# What squares of pair operators can't prove: 4 electrons in 5 orbitals of the molecule CCB1CO1

The molecule C₃H₇BO (SMILES CCB1CO1, with its heavy atoms numbered from the left). Bond lengths in Å: B–C4 1.52; C4–O 1.47. We keep 4 electrons in 5 localized RHF/6-31G orbitals, and freeze the other 34. Filled in the mean field: 1 = σ(C4–O), 2 = σ(B–C4). Empty: 3 = p(B), 4 = σ*(C4–O), 5 = σ*(B–C4).

H = Σ h_pq E_pq + ½ Σ (pq|rs) (E_pq E_rs − δ_qr E_ps), where E_pq = a†_p↑ a_q↑ + a†_p↓ a_q↓. It is defined by these rounded integrals, in units of 10 millihartree, with h_pq = h_qp and (pq|rs) = (qp|rs) = (rs|pq). Any others are zero.
h11 = −259, h22 = −207, h33 = −127, h44 = −155, h55 = −122, h12 = −28, h14 = −2, h15 = 5, h24 = −10, h25 = 12, h45 = −3
(11|11) = 77, (11|22) = 43, (11|33) = 38, (11|44) = 64, (11|55) = 42, (22|22) = 63, (22|33) = 39, (22|44) = 46, (22|55) = 56, (33|33) = 48, (33|44) = 34, (33|55) = 42, (44|44) = 63, (44|55) = 44, (55|55) = 55
(12|12) = 2, (13|13) = 1, (14|14) = 16, (15|15) = 1, (23|23) = 2, (24|24) = 2, (25|25) = 13, (35|35) = 3, (45|45) = 2
(11|12) = 3, (11|14) = −10, (11|15) = −4, (11|24) = 4, (11|25) = −4, (22|12) = 3, (22|14) = 7, (22|24) = 3, (22|25) = −5, (22|45) = −2, (33|12) = 2, (33|14) = −4, (33|24) = 2, (33|25) = 7, (33|45) = −1, (44|12) = 2, (44|15) = −3, (44|24) = 3, (44|25) = −9, (44|45) = −1, (55|12) = 3, (55|14) = 5, (55|24) = 2, (55|25) = −1, (55|45) = −2
(12|24) = 2, (12|25) = 1, (12|45) = −2, (14|15) = 1, (14|25) = −5, (14|45) = −2, (15|24) = −1, (15|25) = 1, (15|45) = 1, (23|35) = 2, (24|45) = −2

Proved bounds are rounded outwards, and gaps and percentages come from the printed numbers. Means, estimates and other approximate numbers below are rounded one at a time, so a list of them can miss its exact total in the last digit, and one that shows as zero may just be small.

A lower bound L on the lowest energy E of 4 electrons is proved by writing H − L as a sum of squares |A|² = A†A, plus terms that vanish for 4 electrons. Suppose that each A is a linear combination of annihilators and products of two annihilators, or is the adjoint of one. These are the D and Q conditions on the two-electron density matrix. How high can L be? It can't exceed the mean of H under any linear rule for taking means that gives 1 the mean 1, those vanishing terms the mean 0, and each such square a nonnegative mean, even if no state has those means. The aim is to build such a rule by hand, with as low an energy as possible, and then to find a square of another type that rules it out.

## How pairs couple

The mean-field determinant Φ = |22000⟩ has the energy −2·259 − 2·207 + 77 + 63 + 4·43 − 2·2 = −624. Let P_pp = a_p↓ a_p↑ and P_pq = a_q↓ a_p↑ + a_p↓ a_q↑ remove singlet pairs, and let R_pq = (√2 a_q↑ a_p↑, a_q↓ a_p↑ + a_q↑ a_p↓, √2 a_q↓ a_p↓) remove a triplet pair. Write P12 for P_pq with p = 1 and q = 2, and so on. Each of these operators with p ≠ q is √2 times a normalized one.

H moves a normalized pair from the filled orbitals i, j to the empty orbitals a, b with the amplitude (ia|jb) + (ib|ja) for a singlet and (ia|jb) − (ib|ja) for a triplet, except that each doubly occupied orbital brings a factor 1/√2. Where that factor occurs once, we use 0.7, which keeps the numbers rational and just shrinks that excitation by 1%.

| singlet from | to 33 | to 34 | to 35 | to 44 | to 45 | to 55 |
| --- | --- | --- | --- | --- | --- | --- |
| 11 | 1 | 0 | 0 | 16 | 1.4 | 1 |
| 12 | 0 | 0 | 0 | 0 | −6 | 1.4 |
| 22 | 2 | 0 | 0 | 2 | 0 | 13 |

| triplet from | to 34 | to 35 | to 45 |
| --- | --- | --- | --- |
| 12 | 0 | 0 | −4 |

## A density matrix that no state has

In a real state, each excitation with the amplitude t has to be paid for with a probability t² of being excited. But pair operators can't tell whether several excitations share the same probability. Choose some filled orbitals and as many empty ones, and let Ω be Φ with all the electrons of the first moved into the second. Match the pairs in the first set one-to-one with those in the second, singlets with singlets and triplets with triplets, and let χ be the sum of those pair excitations of Φ, each with the sign that lowers the energy. Then take means with
ρ = (|Φ⟩⟨Φ| + t |χ⟩⟨Φ| + t |Φ⟩⟨χ| + t² |Ω⟩⟨Ω|)/(1 + t²).
With two or more orbitals in each set, this isn't a positive operator. But if A removes two electrons, with the vectors of coefficients x on the chosen filled pairs and y on the chosen empty ones, then |AΦ| ≥ |x|, |AΩ| ≥ |y| and |⟨Aχ|AΦ⟩| ≤ |x||y|. So the mean of |A|² is at least (|x| − t|y|)²/(1 + t²) ≥ 0. The same holds if A adds two, with x and y exchanged, and operators that add or remove one electron don't see χ at all. With v = −⟨χ|H|Φ⟩, which is the sum of the sizes of the matched amplitudes with each triplet counted three times, and Δ for the energy of Ω above Φ, the mean of H lies (2tv − t²Δ)/(1 + t²) below that in Φ. The best t makes this √(Δ²/4 + v²) − Δ/2. Of the choices that empty just one orbital, the table has only the main ones.

| emptied | filled | v for the best matching | Δ | lowering |
| --- | --- | --- | --- | --- |
| 1 | 4 | 16 | 206 | 1.24 |
| 2 | 5 | 13 | 160 | 1.05 |
| 12 | 34 | 16 + 2 = 18 | 307 | 1.05 |
| 12 | 35 | 1 + 13 = 14 | 391 | 0.50 |
| 12 | 45 | 16 + 6 + 13 + 3·4 = 47 | 360 | 6.03 |

The best choice has Ω = |00022⟩ and
χ = (−P44†P11 + 0.5 P45†P12 − P55†P22 + 0.5 R45†·R12) Φ.
The best t is the unrounded lowering divided by v, so take t = 0.13. The mean of H is then −624 − 6.136/1.0169 ≤ −630.03, and no proof from these squares can give a higher L.

For comparison, diagonalizing gives E ≈ −626.90, and solving the semidefinite program shows that the best such proof gives L ≈ −630.80 (both computed, not proved). So the true correlation energy is about 2.90, these squares allow 6.80, and ρ accounts for 80% of the difference.

## Looking for a square that it makes negative

The flaw in ρ is that one rare event, Ω, supports many excitations at once. An operator that undoes one electron's excitation can see that, because it meets every pair excitation that this electron is part of. So try squares of A + Σ c B, where A is E_ia, or the spin vector S_ia = ½ a_i† σ a_a with σ the Pauli matrices, and each B is an excitation E_bj or S_bj. Here i and j are among the orbitals that Ω empties, and a and b among those that it fills. Leaving out the factor 1/(1 + t²), the mean of |E_ia|² is 2t², from Ω, that of |E_bj|² is 2, from Φ, and that of E_ia†E_bj is t m, where m = ⟨χ|E_ai E_bj|Φ⟩. Different B have no cross terms. The best coefficients are therefore c = −t m/2, and leave (2 − Σ m²/2) t². For spin vectors, with m = ⟨χ|S_ai·S_bj|Φ⟩, each 2 becomes 1.5.

| A | m | lowest mean, divided by t² |
| --- | --- | --- |
| E14 | −2 with E41, 4 with E52 | −8.00 |
| E25 | 4 with E41, −2 with E52 | −8.00 |

The lowest mean is exactly zero for the other choices of A, which are E15, E24, S14, S15, S24 and S25.

So ρ fails the G condition. Take the square |E14 + 0.13 E41 − 0.26 E52|². Its values in Φ, between Φ and χ, and in Ω are 0.169, −1.3 and 2, so its mean is
(0.169 − 2.6 t + 2 t²)/(1 + t²) ≈ −0.13.
A square can't have a negative mean in any state, so no state, pure or mixed, has the one- and two-electron density matrices of ρ.

## What such squares add to the proof

A square can raise L only if it is negative under every rule that reaches L, and it stays useful in a tight proof only if it is nearly zero in the true ground state. These can pull apart, so beside each of the most negative ones, up to five in all, try the same operators with the coefficients that make it smallest in the ground state. The last column is the rise in the best L when that one square is allowed too (computed, not proved).

| operator to square | mean with ρ | mean in the ground state | rise in L |
| --- | --- | --- | --- |
| E14 + 0.13 E41 − 0.26 E52 | −0.133 | 0.101 | 0.37 |
| E14 + 0.08 E41 − 0.04 E52 | −0.033 | 0.001 | 1.03 |
| E25 − 0.26 E41 + 0.13 E52 | −0.133 | 0.102 | 0.37 |
| E25 − 0.04 E41 + 0.08 E52 | −0.033 | 0.001 | 0.87 |

## Result

It is proved that squares of pair operators alone can't give a bound above −630.03 for this Hamiltonian, which is about 31 millihartree below the computed E. With all the squares in the last table they would give about −628.99, and with every square of a one-electron operator (the full G condition) about −627.03.

# The same method for 6 electrons in 6 orbitals of [HC≡C···H···CN]⁻ with H1 1.06 Å from C2 and 2.35 Å from C5

The reacting complex [HC≡C···H···CN]⁻, with H1 1.06 Å from C2 and 2.35 Å from C5, in a straight line. It lies along z. Bond lengths in Å: C5–N 1.14. We keep 6 electrons in 6 localized RHF/6-31G orbitals, and freeze the other 22. Filled in the mean field: 1 = sp(C5), 2 = πx(C5–N), 3 = πy(C5–N). Empty: 4 = πx*(C5–N), 5 = πy*(C5–N), 6 = σ*(H1–C2).

H = Σ h_pq E_pq + ½ Σ (pq|rs) (E_pq E_rs − δ_qr E_ps), where E_pq = a†_p↑ a_q↑ + a†_p↓ a_q↓. It is defined by these rounded integrals, in units of 10 millihartree, with h_pq = h_qp and (pq|rs) = (qp|rs) = (rs|pq). Any others are zero.
h11 = −231, h22 = −238, h33 = −238, h44 = −208, h55 = −208, h66 = −35, h16 = 19, h24 = −5, h35 = −5
(11|11) = 61, (11|22) = 38, (11|33) = 38, (11|44) = 46, (11|55) = 46, (11|66) = 28, (22|22) = 52, (22|33) = 48, (22|44) = 51, (22|55) = 48, (22|66) = 18, (33|33) = 52, (33|44) = 48, (33|55) = 51, (33|66) = 18, (44|44) = 55, (44|55) = 51, (44|66) = 20, (55|55) = 55, (55|66) = 20, (66|66) = 69
(12|12) = 3, (13|13) = 3, (14|14) = 6, (15|15) = 6, (16|16) = 2, (23|23) = 2, (24|24) = 15, (25|25) = 1, (34|34) = 1, (35|35) = 15, (45|45) = 2
(11|16) = −6, (11|24) = 12, (11|35) = 12, (22|16) = −4, (22|24) = −5, (22|35) = −5, (33|16) = −4, (33|24) = −5, (33|35) = −5, (44|16) = −5, (44|24) = −1, (44|35) = −1, (55|16) = −5, (55|24) = −1, (55|35) = −1, (66|16) = 4, (66|24) = 4, (66|35) = 4
(12|14) = 4, (12|46) = −1, (13|15) = 4, (13|56) = −1, (14|26) = −1, (14|46) = −1, (15|36) = −1, (15|56) = −1, (16|24) = −2, (16|35) = −2, (23|45) = 2, (24|35) = 12, (25|34) = 1

A lower bound L on the lowest energy E of 6 electrons is proved by writing H − L as a sum of squares |A|² = A†A, plus terms that vanish for 6 electrons. Suppose that each A is a linear combination of annihilators and products of two annihilators, or is the adjoint of one.

## How pairs couple

The mean-field determinant Φ = |222000⟩ has the energy −2·231 − 2·238 − 2·238 + 61 + 52 + 52 + 4·38 + 4·38 + 4·48 − 2·3 − 2·3 − 2·2 = −769.

| singlet from | to 44 | to 45 | to 46 | to 55 | to 56 | to 66 |
| --- | --- | --- | --- | --- | --- | --- |
| 11 | 6 | 0 | 0 | 6 | 0 | 2 |
| 12 | 0 | 0 | −3 | 0 | 0 | 0 |
| 13 | 0 | 0 | 0 | 0 | −3 | 0 |
| 22 | 15 | 0 | 0 | 1 | 0 | 0 |
| 23 | 0 | 13 | 0 | 0 | 0 | 0 |
| 33 | 1 | 0 | 0 | 15 | 0 | 0 |

| triplet from | to 45 | to 46 | to 56 |
| --- | --- | --- | --- |
| 12 | 0 | 1 | 0 |
| 13 | 0 | 0 | 1 |
| 23 | 11 | 0 | 0 |

## A density matrix that no state has

Of the choices that empty just one orbital, the table has only the main ones.

| emptied | filled | v for the best matching | Δ | lowering |
| --- | --- | --- | --- | --- |
| 2 | 4 | 15 | 91 | 2.41 |
| 3 | 5 | 15 | 91 | 2.41 |
| 12 | 45 | 6 + 15 = 21 | 187 | 2.33 |
| 12 | 46 | 2 + 3 + 15 + 3·1 = 23 | 325 | 1.62 |
| 12 | 56 | 6 | 309 | 0.12 |
| 13 | 45 | 6 + 15 = 21 | 187 | 2.33 |
| 13 | 46 | 6 | 309 | 0.12 |
| 13 | 56 | 2 + 3 + 15 + 3·1 = 23 | 325 | 1.62 |
| 23 | 45 | 15 + 13 + 15 + 3·11 = 76 | 190 | 26.66 |
| 23 | 46 | 15 | 366 | 0.61 |
| 23 | 56 | 15 | 366 | 0.61 |
| 123 | 456 | 2 + 3 + 3 + 15 + 13 + 15 + 3·1 + 3·1 + 3·11 = 90 | 406 | 19.06 |

The best choice has Ω = |200220⟩ and
χ = (−P44†P22 − 0.5 P45†P23 − P55†P33 − 0.5 R45†·R23) Φ.
The best t is the unrounded lowering divided by v, so take t = 0.35. The mean of H is then −769 − 29.925/1.1225 ≤ −795.65, and no proof from these squares can give a higher L.

For comparison, diagonalizing gives E ≈ −777.26, and solving the semidefinite program shows that the best such proof gives L ≈ −799.54 (both computed, not proved). So the true correlation energy is about 8.26, these squares allow 30.54, and ρ accounts for 83% of the difference.

## Looking for a square that it makes negative

| A | m | lowest mean, divided by t² |
| --- | --- | --- |
| E24 | −2 with E42, −4 with E53 | −8.00 |
| E35 | −4 with E42, −2 with E53 | −8.00 |

The lowest mean is exactly zero for the other choices of A, which are E25, E34, S24, S25, S34 and S35.

So ρ fails the G condition. Take the square |E24 + 0.35 E42 + 0.7 E53|². Its values in Φ, between Φ and χ, and in Ω are 1.225, −3.5 and 2, so its mean is
(1.225 − 7 t + 2 t²)/(1 + t²) ≈ −0.87.
A square can't have a negative mean in any state, so no state, pure or mixed, has the one- and two-electron density matrices of ρ.

## What such squares add to the proof

The last column is the rise in the best L when that one square is allowed too (computed, not proved).

| operator to square | mean with ρ | mean in the ground state | rise in L |
| --- | --- | --- | --- |
| E24 + 0.35 E42 + 0.7 E53 | −0.873 | 0.734 | 4.35 |
| E24 + 0.12 E42 + 0.14 E53 | −0.220 | 0.005 | 4.14 |
| E35 + 0.7 E42 + 0.35 E53 | −0.873 | 0.734 | 4.35 |
| E35 + 0.14 E42 + 0.12 E53 | −0.220 | 0.005 | 4.14 |

## Result

It is proved that squares of pair operators alone can't give a bound above −795.65 for this Hamiltonian, which is about 184 millihartree below the computed E. With all the squares in the last table they would give about −791.54, and with every square of a one-electron operator (the full G condition) about −777.74.

# The same method for 6 electrons in 6 orbitals of [HC≡C···H···CN]⁻ with H1 1.17 Å from C2 and 1.46 Å from C5

The reacting complex [HC≡C···H···CN]⁻, with H1 1.17 Å from C2 and 1.46 Å from C5, in a straight line. It lies along z. Bond lengths in Å: C5–N 1.14. We keep 6 electrons in 6 localized RHF/6-31G orbitals, and freeze the other 22. Filled in the mean field: 1 = sp(C5), 2 = πx(C5–N), 3 = πy(C5–N). Empty: 4 = πx*(C5–N), 5 = πy*(C5–N), 6 = σ*(H1–C2).

H = Σ h_pq E_pq + ½ Σ (pq|rs) (E_pq E_rs − δ_qr E_ps), where E_pq = a†_p↑ a_q↑ + a†_p↓ a_q↓. It is defined by these rounded integrals, in units of 10 millihartree, with h_pq = h_qp and (pq|rs) = (qp|rs) = (rs|pq). Any others are zero.
h11 = −244, h22 = −242, h33 = −242, h44 = −213, h55 = −213, h66 = −86, h16 = 31, h24 = −6, h35 = −6
(11|11) = 63, (11|22) = 39, (11|33) = 39, (11|44) = 46, (11|55) = 46, (11|66) = 46, (22|22) = 52, (22|33) = 48, (22|44) = 52, (22|55) = 48, (22|66) = 26, (33|33) = 52, (33|44) = 48, (33|55) = 52, (33|66) = 26, (44|44) = 55, (44|55) = 51, (44|66) = 30, (55|55) = 55, (55|66) = 30, (66|66) = 70
(12|12) = 3, (13|13) = 3, (14|14) = 6, (15|15) = 6, (16|16) = 7, (23|23) = 2, (24|24) = 15, (25|25) = 1, (34|34) = 1, (35|35) = 15, (45|45) = 2, (46|46) = 1, (56|56) = 1
(11|16) = −8, (11|24) = 12, (11|35) = 12, (22|16) = −6, (22|24) = −5, (22|35) = −4, (33|16) = −6, (33|24) = −4, (33|35) = −5, (44|16) = −8, (44|24) = −1, (44|35) = −1, (55|16) = −8, (55|24) = −1, (55|35) = −1, (66|16) = 7, (66|24) = 7, (66|35) = 7
(12|14) = 4, (12|26) = −1, (12|46) = −1, (13|15) = 4, (13|36) = −1, (13|56) = −1, (14|26) = −1, (14|46) = −2, (15|36) = −1, (15|56) = −2, (16|24) = −3, (16|35) = −3, (23|45) = 2, (24|35) = 12, (25|34) = 1, (26|46) = 1, (36|56) = 1

A lower bound L on the lowest energy E of 6 electrons is proved by writing H − L as a sum of squares |A|² = A†A, plus terms that vanish for 6 electrons. Suppose that each A is a linear combination of annihilators and products of two annihilators, or is the adjoint of one.

## How pairs couple

The mean-field determinant Φ = |222000⟩ has the energy −2·244 − 2·242 − 2·242 + 63 + 52 + 52 + 4·39 + 4·39 + 4·48 − 2·3 − 2·3 − 2·2 = −801.

| singlet from | to 44 | to 45 | to 46 | to 55 | to 56 | to 66 |
| --- | --- | --- | --- | --- | --- | --- |
| 11 | 6 | 0 | 0 | 6 | 0 | 7 |
| 12 | 0 | 0 | −4 | 0 | 0 | 0 |
| 13 | 0 | 0 | 0 | 0 | −4 | 0 |
| 22 | 15 | 0 | 0 | 1 | 0 | 0 |
| 23 | 0 | 13 | 0 | 0 | 0 | 0 |
| 33 | 1 | 0 | 0 | 15 | 0 | 0 |

| triplet from | to 45 | to 46 | to 56 |
| --- | --- | --- | --- |
| 12 | 0 | 2 | 0 |
| 13 | 0 | 0 | 2 |
| 23 | 11 | 0 | 0 |

## A density matrix that no state has

Of the choices that empty just one orbital, the table has only the main ones.

| emptied | filled | v for the best matching | Δ | lowering |
| --- | --- | --- | --- | --- |
| 2 | 4 | 15 | 85 | 2.57 |
| 3 | 5 | 15 | 85 | 2.57 |
| 12 | 45 | 6 + 15 = 21 | 195 | 2.24 |
| 12 | 46 | 7 + 4 + 15 + 3·2 = 32 | 308 | 3.29 |
| 12 | 56 | 7 + 1 = 8 | 296 | 0.22 |
| 13 | 45 | 6 + 15 = 21 | 195 | 2.24 |
| 13 | 46 | 7 + 1 = 8 | 296 | 0.22 |
| 13 | 56 | 7 + 4 + 15 + 3·2 = 32 | 308 | 3.29 |
| 23 | 45 | 15 + 13 + 15 + 3·11 = 76 | 178 | 28.03 |
| 23 | 46 | 15 | 363 | 0.62 |
| 23 | 56 | 15 | 363 | 0.62 |
| 123 | 456 | 7 + 4 + 4 + 15 + 13 + 15 + 3·2 + 3·2 + 3·11 = 103 | 393 | 25.36 |

The best choice has Ω = |200220⟩ and
χ = (−P44†P22 − 0.5 P45†P23 − P55†P33 − 0.5 R45†·R23) Φ.
The best t is the unrounded lowering divided by v, so take t = 0.37. The mean of H is then −801 − 31.8718/1.1369 ≤ −829.03, and no proof from these squares can give a higher L.

For comparison, diagonalizing gives E ≈ −809.53, and solving the semidefinite program shows that the best such proof gives L ≈ −834.20 (both computed, not proved). So the true correlation energy is about 8.53, these squares allow 33.20, and ρ accounts for 79% of the difference.

## Looking for a square that it makes negative

| A | m | lowest mean, divided by t² |
| --- | --- | --- |
| E24 | −2 with E42, −4 with E53 | −8.00 |
| E35 | −4 with E42, −2 with E53 | −8.00 |

The lowest mean is exactly zero for the other choices of A, which are E25, E34, S24, S25, S34 and S35.

So ρ fails the G condition. Take the square |E24 + 0.37 E42 + 0.74 E53|². Its values in Φ, between Φ and χ, and in Ω are 1.369, −3.7 and 2, so its mean is
(1.369 − 7.4 t + 2 t²)/(1 + t²) ≈ −0.96.
A square can't have a negative mean in any state, so no state, pure or mixed, has the one- and two-electron density matrices of ρ.

## What such squares add to the proof

The last column is the rise in the best L when that one square is allowed too (computed, not proved).

| operator to square | mean with ρ | mean in the ground state | rise in L |
| --- | --- | --- | --- |
| E24 + 0.37 E42 + 0.74 E53 | −0.963 | 0.837 | 4.48 |
| E24 + 0.13 E42 + 0.14 E53 | −0.229 | 0.005 | 4.23 |
| E35 + 0.74 E42 + 0.37 E53 | −0.963 | 0.837 | 4.48 |
| E35 + 0.14 E42 + 0.13 E53 | −0.229 | 0.005 | 4.23 |

## Result

It is proved that squares of pair operators alone can't give a bound above −829.03 for this Hamiltonian, which is about 195 millihartree below the computed E. With all the squares in the last table they would give about −826.39, and with every square of a one-electron operator (the full G condition) about −810.07.

# The same method for one C–H σ bond and two C–N π bonds of [HC≡C···H···CN]⁻ with H1 2.34 Å from C2 and 1.07 Å from C5

The reacting complex [HC≡C···H···CN]⁻, with H1 2.34 Å from C2 and 1.07 Å from C5, in a straight line. It lies along z. Bond lengths in Å: C5–N 1.14. We keep 6 electrons in 6 localized RHF/6-31G orbitals, and freeze the other 22. Filled in the mean field: 1 = σ(H1–C5), 2 = πx(C5–N), 3 = πy(C5–N). Empty: 4 = πx*(C5–N), 5 = πy*(C5–N), 6 = σ*(H1–C5).

H = Σ h_pq E_pq + ½ Σ (pq|rs) (E_pq E_rs − δ_qr E_ps), where E_pq = a†_p↑ a_q↑ + a†_p↓ a_q↓. It is defined by these rounded integrals, in units of 10 millihartree, with h_pq = h_qp and (pq|rs) = (qp|rs) = (rs|pq). Any others are zero.
h11 = −281, h22 = −255, h33 = −255, h44 = −226, h55 = −226, h66 = −166, h16 = 31, h24 = −10, h35 = −10
(11|11) = 70, (11|22) = 38, (11|33) = 38, (11|44) = 44, (11|55) = 44, (11|66) = 65, (22|22) = 52, (22|33) = 48, (22|44) = 53, (22|55) = 49, (22|66) = 34, (33|33) = 52, (33|44) = 49, (33|55) = 53, (33|66) = 34, (44|44) = 56, (44|55) = 51, (44|66) = 39, (55|55) = 56, (55|66) = 39, (66|66) = 68
(12|12) = 2, (13|13) = 2, (14|14) = 4, (15|15) = 4, (16|16) = 15, (23|23) = 2, (24|24) = 16, (25|25) = 2, (26|26) = 1, (34|34) = 2, (35|35) = 16, (36|36) = 1, (45|45) = 2, (46|46) = 2, (56|56) = 2
(11|16) = −3, (11|24) = 12, (11|35) = 12, (22|16) = −8, (22|24) = −4, (22|35) = −4, (33|16) = −8, (33|24) = −4, (33|35) = −4, (44|16) = −9, (44|24) = −2, (44|35) = −2, (55|16) = −9, (55|24) = −2, (55|35) = −2, (66|16) = 4, (66|24) = 11, (66|35) = 11
(12|14) = 3, (12|26) = −1, (12|46) = −2, (13|15) = 3, (13|36) = −1, (13|56) = −2, (14|26) = −2, (14|46) = −3, (15|36) = −2, (15|56) = −3, (16|24) = −3, (16|35) = −3, (23|45) = 2, (24|35) = 13, (25|34) = 2, (26|46) = 1, (36|56) = 1

A lower bound L on the lowest energy E of 6 electrons is proved by writing H − L as a sum of squares |A|² = A†A, plus terms that vanish for 6 electrons. Suppose that each A is a linear combination of annihilators and products of two annihilators, or is the adjoint of one.

## How pairs couple

The mean-field determinant Φ = |222000⟩ has the energy −2·281 − 2·255 − 2·255 + 70 + 52 + 52 + 4·38 + 4·38 + 4·48 − 2·2 − 2·2 − 2·2 = −924.

| singlet from | to 44 | to 45 | to 46 | to 55 | to 56 | to 66 |
| --- | --- | --- | --- | --- | --- | --- |
| 11 | 4 | 0 | 0 | 4 | 0 | 15 |
| 12 | 0 | 0 | −5 | 0 | 0 | 0 |
| 13 | 0 | 0 | 0 | 0 | −5 | 0 |
| 22 | 16 | 0 | 0 | 2 | 0 | 1 |
| 23 | 0 | 15 | 0 | 0 | 0 | 0 |
| 33 | 2 | 0 | 0 | 16 | 0 | 1 |

| triplet from | to 45 | to 46 | to 56 |
| --- | --- | --- | --- |
| 12 | 0 | 1 | 0 |
| 13 | 0 | 0 | 1 |
| 23 | 11 | 0 | 0 |

## A density matrix that no state has

Of the choices that empty just one orbital, the table has only the main ones.

| emptied | filled | v for the best matching | Δ | lowering |
| --- | --- | --- | --- | --- |
| 1 | 6 | 15 | 200 | 1.12 |
| 2 | 4 | 16 | 86 | 2.88 |
| 3 | 5 | 16 | 86 | 2.88 |
| 12 | 45 | 4 + 16 = 20 | 246 | 1.62 |
| 12 | 46 | 15 + 5 + 16 + 3·1 = 39 | 284 | 5.26 |
| 12 | 56 | 15 + 2 = 17 | 272 | 1.06 |
| 13 | 45 | 4 + 16 = 20 | 246 | 1.62 |
| 13 | 46 | 15 + 2 = 17 | 272 | 1.06 |
| 13 | 56 | 15 + 5 + 16 + 3·1 = 39 | 284 | 5.26 |
| 23 | 45 | 16 + 15 + 16 + 3·11 = 80 | 176 | 30.93 |
| 23 | 46 | 16 + 1 = 17 | 322 | 0.90 |
| 23 | 56 | 1 + 16 = 17 | 322 | 0.90 |
| 123 | 456 | 15 + 5 + 5 + 16 + 15 + 16 + 3·1 + 3·1 + 3·11 = 111 | 372 | 30.60 |

The best choice has Ω = |200220⟩ and
χ = (−P44†P22 − 0.5 P45†P23 − P55†P33 − 0.5 R45†·R23) Φ.
The best t is the unrounded lowering divided by v, so take t = 0.39. The mean of H is then −924 − 35.6304/1.1521 ≤ −954.92, and no proof from these squares can give a higher L.

For comparison, diagonalizing gives E ≈ −934.24, and solving the semidefinite program shows that the best such proof gives L ≈ −961.66 (both computed, not proved). So the true correlation energy is about 10.24, these squares allow 37.66, and ρ accounts for 75% of the difference.

## Looking for a square that it makes negative

| A | m | lowest mean, divided by t² |
| --- | --- | --- |
| E24 | −2 with E42, −4 with E53 | −8.00 |
| E35 | −4 with E42, −2 with E53 | −8.00 |

The lowest mean is exactly zero for the other choices of A, which are E25, E34, S24, S25, S34 and S35.

So ρ fails the G condition. Take the square |E24 + 0.39 E42 + 0.78 E53|². Its values in Φ, between Φ and χ, and in Ω are 1.521, −3.9 and 2, so its mean is
(1.521 − 7.8 t + 2 t²)/(1 + t²) ≈ −1.1.
A square can't have a negative mean in any state, so no state, pure or mixed, has the one- and two-electron density matrices of ρ.

## What such squares add to the proof

The last column is the rise in the best L when that one square is allowed too (computed, not proved).

| operator to square | mean with ρ | mean in the ground state | rise in L |
| --- | --- | --- | --- |
| E24 + 0.39 E42 + 0.78 E53 | −1.056 | 0.947 | 4.75 |
| E24 + 0.14 E42 + 0.14 E53 | −0.237 | 0.005 | 4.70 |
| E35 + 0.78 E42 + 0.39 E53 | −1.056 | 0.947 | 4.75 |
| E35 + 0.14 E42 + 0.14 E53 | −0.237 | 0.005 | 4.70 |

## Result

It is proved that squares of pair operators alone can't give a bound above −954.92 for this Hamiltonian, which is about 207 millihartree below the computed E. With all the squares in the last table they would give about −952.07, and with every square of a one-electron operator (the full G condition) about −934.97.